A quadrilateral in the magnetic field B = 1.5

The vertices are (0, 0), (5, 0), (6, 3) and (0, 3). Bound the lowest eigenvalue λ₁ of the continuum (−i∇ − A)², with curl A = B and hard walls.

Bounds, including that on |A|, are rounded outwards (lower ones down, upper ones up). Percentages come from the printed bounds.

The flux is 1.5×16.5/2π = 3.94 quanta. Take A = B(−0.8y + 1.2, 0.2x − 0.6).

corner | A/B | squared
(0, 0) | (1.2, −0.6) | 1.8
(5, 0) | (1.2, 0.4) | 1.6
(6, 3) | (−1.2, 0.6) | 1.8
(0, 3) | (−1.2, −0.6) | 1.8

So |A| ≤ 1.35B, and by the triangle inequality no √λₙ moves faster than 1.35 per unit of B. If the bound so carried for level n exceeds Ritz value n − 1, Lehmann–Goerisch restores tight lower bounds below n. Each step thus spends at least one level. At B = 0, where Lehmann–Goerisch starts the chain from Liu's bound on a higher level, 1.4295 ≤ λ₁ ≤ 1.4296. Each row carries one bound to the next field, checks it against the Ritz value below it, and encloses λ₁ there.

at the old B | new B | carried bound | Ritz | λ₁
λ₂₅ ≥ 22.79 | 0.01 | (√22.79 − 0.0135)² ≥ 22.66 | λ₂₄ ≤ 22.42 | 1.429 to 1.430
λ₂₃ ≥ 21.52 | 0.05 | (√21.52 − 0.054)² ≥ 21.02 | λ₂₂ ≤ 20.56 | 1.430 to 1.431
λ₂₂ ≥ 20.36 | 0.06 | (√20.36 − 0.0135)² ≥ 20.23 | λ₂₁ ≤ 19.83 | 1.430 to 1.431
λ₂₁ ≥ 19.66 | 0.09 | (√19.66 − 0.0405)² ≥ 19.30 | λ₂₀ ≤ 18.99 | 1.431 to 1.432
λ₂₀ ≥ 18.80 | 0.11 | (√18.80 − 0.027)² ≥ 18.56 | λ₁₉ ≤ 18.20 | 1.432 to 1.433
λ₁₈ ≥ 17.81 | 0.13 | (√17.81 − 0.027)² ≥ 17.58 | λ₁₇ ≤ 17.44 | 1.433 to 1.434
λ₁₇ ≥ 17.26 | 0.25 | (√17.26 − 0.162)² ≥ 15.94 | λ₁₆ ≤ 15.77 | 1.443 to 1.444
λ₁₆ ≥ 15.65 | 0.29 | (√15.65 − 0.054)² ≥ 15.22 | λ₁₅ ≤ 15.07 | 1.448 to 1.449
λ₁₅ ≥ 14.96 | 0.42 | (√14.96 − 0.1755)² ≥ 13.63 | λ₁₄ ≤ 13.56 | 1.468 to 1.469
λ₁₄ ≥ 13.45 | 0.46 | (√13.45 − 0.054)² ≥ 13.05 | λ₁₃ ≤ 12.98 | 1.476 to 1.477
λ₁₃ ≥ 12.90 | 0.58 | (√12.90 − 0.162)² ≥ 11.76 | λ₁₂ ≤ 11.68 | 1.503 to 1.504
λ₁₂ ≥ 11.63 | 0.61 | (√11.63 − 0.0405)² ≥ 11.35 | λ₁₁ ≤ 11.24 | 1.511 to 1.512
λ₁₁ ≥ 11.20 | 0.67 | (√11.20 − 0.081)² ≥ 10.66 | λ₁₀ ≤ 10.60 | 1.527 to 1.528
λ₁₀ ≥ 10.58 | 0.71 | (√10.58 − 0.054)² ≥ 10.23 | λ₉ ≤ 10.17 | 1.539 to 1.540
λ₉ ≥ 10.13 | 0.92 | (√10.13 − 0.2835)² ≥ 8.405 | λ₈ ≤ 8.309 | 1.613 to 1.614
λ₈ ≥ 8.297 | 1 | (√8.297 − 0.108)² ≥ 7.686 | λ₇ ≤ 7.595 | 1.645 to 1.646
λ₇ ≥ 7.587 | 1.15 | (√7.587 − 0.2025)² ≥ 6.512 | λ₆ ≤ 6.476 | 1.713 to 1.714
λ₆ ≥ 6.465 | 1.24 | (√6.465 − 0.1215)² ≥ 5.861 | λ₅ ≤ 5.800 | 1.757 to 1.758
λ₅ ≥ 5.798 | 1.37 | (√5.798 − 0.1755)² ≥ 4.983 | λ₄ ≤ 4.958 | 1.826 to 1.827
λ₄ ≥ 4.949 | 1.5 | (√4.949 − 0.1755)² ≥ 4.198 | λ₃ ≤ 3.515 | 1.90168 to 1.90169

After 20 steps with 701 quintic functions (5.1 s), 1.90168 ≤ λ₁ ≤ 1.90169, a width of 0.0021% of the magnetic shift, which is about 1.90169 − 1.4295 = 0.47219. Also 2.511 ≤ λ₂ ≤ 2.512 and 3.514 ≤ λ₃ ≤ 3.515. The Landau bound λ₁ ≥ B reaches 79% of λ₁, and the diamagnetic bound, which is the field-free 1.4295, reaches 75%. Uncertified, the field-free state has the position covariance C ≈ [0.974, 0.012; 0.012, 0.294], so its shift B² det C/tr C ≈ 0.508 in the best linear gauge is 1.08 times the true one.